Ground state of 11 particles with the Yukawa repulsion exp(−2r)/r on a hemisphere

11 identical classical particles lie on the part z ≥ 0 of the sphere ρ² + z² = 1 (ρ is the distance from the z axis). Each of the 55 pairs adds v = exp(−2r)/r, with r the straight-line distance. Enclose the lowest energy E₀ over all configurations.

Bounds, including the cost of any other n, are rounded outwards (lower ones down, upper ones up). Gaps come from the printed bounds.

The tangent in r² at r = 1.48 gives v ≥ 0.10433 − 0.03165r² (rounded outwards). All points lie in a ball of squared radius 1, so Σ_pairs r² ≤ 121, and E₀ ≥ 1.90. A regular 11-gon at ρ = 1 has the distances 0.563, 1.081, 1.511, 1.819, 1.98. Unrounded, they give v = 0.575, 0.106, 0.0322, 0.0145, 0.00964, so E₀ ≤ 8.12.

The best of 600 numerical descents (point group Cs), with its particles grouped by place on the meridian, and with distances and energies from the unrounded positions:
particles | ρ | z | azimuths φ (°) | nearest r | Σv within
4 | 0.63 to 0.64 | 0.77 to 0.78 | 14 103 193 283 | 0.86 to 0.9 | 0.8782
7 | 1 | 0 | 0 52 103 155 207 257 310 | 0.85 to 0.86 | 1.6925
Pairs between rows add 2.0200. The total, verified and rounded up, gives E₀ ≤ 4.5907.

Let K(x, x′) = Σ_m K_m(s, s′) cos m(φ − φ′), s being the place on the meridian. If each K_m is a positive semidefinite form in a few functions of s, then Σ_ij K, with i = j included, is a sum of squares. Subtracting it and sharing the one-body terms among the pairs gives E₀ ≥ 55 min [v − 2K(x, x′) + W(x) + W(x′)] with W = −K(x, x)/10. With functions adapted to the trial configuration above, a semidefinite program picks K at sampled positions, and the minimum is then bounded rigorously on small cells that cover all positions. Its dual, the relaxed optimum, is a pair distribution that no configuration need have. The table gives its (uncertified) particle count and mean z in zones cut midway between the rows above. Gaps are relative to 11a|v′(a)| = 6.17, with a = 0.864 the median nearest distance.
functions for m = 0, 1, … | relaxed optimum | lower bound | gap | seconds
3 1 1 | 2.03 at 0.93, 8.97 at 0.02 | 2.88 | 28% | 5.5
4 2 2 1 | 3.02 at 0.81, 7.98 at ≈0 | 4.061 | 8.6% | 6.4
5 4 3 2 2 1 | 3.75 at 0.79, 7.25 at ≈0 | 4.5628 | 0.45% | 7.8
7 5 5 4 3 3 2 2 1 | 3.89 at 0.78, 7.11 at ≈0 | 4.5831 | 0.12% | 8.6
9 7 7 6 6 5 5 4 3 3 2 1 1 | 3.92 at 0.78, 7.08 at ≈0 | 4.5856 | 0.083% | 11

A harmonic costs nothing on a thin ring where its own sum vanishes. On the trial's largest row, the unrounded angles give Σ_ij cos m(φ − φ′) = 1×10⁻⁵, 9×10⁻⁷, 0.01, 0.02, 3×10⁻⁶, 0.0006, 48.88, 0.0006, 3×10⁻⁵, 0.12, 0.15, 6×10⁻⁶ for m = 1 to 12. Of the best kernel's gap of 0.0051 (with shares from unrounded values), 68% is the trial's Σ_ij K, led by m = 4 (29%), m = 0 (10%), m = 7 (9%) and m = 3 (9%). Passing from sampled positions to whole cells loses 17%, and the rest is pairs above the minimum.

The number n of particles with z > cos(23π/64) ≈ 0.428 is 4 in the trial and 3.92 in the best kernel's relaxed optimum. Once n is fixed, pairs with two, one or no particles there can have separate minima. For n = 4 a new kernel gives 6 × 0.0913593 + 28 × 0.0861022 + 21 × 0.0775352 ≥ 4.5872. One more kernel is made for n = 0 to 3 together and one for n = 5 to 11 together (35 s in all), and each n takes the best bound from any kernel, the earlier ones included:
n | E, at least
0 to 1 | 4.9978
2 | 4.8977
3 | 4.7020
4 | 4.5872
5 | 4.7933
6 | 4.9923
7 to 11 | 5.1546
Every ground state thus has n = 4, and any other n costs at least 0.11 more. In all, 4.5872 ≤ E₀ ≤ 4.5907, a gap of 0.057% against the tangent's 44%.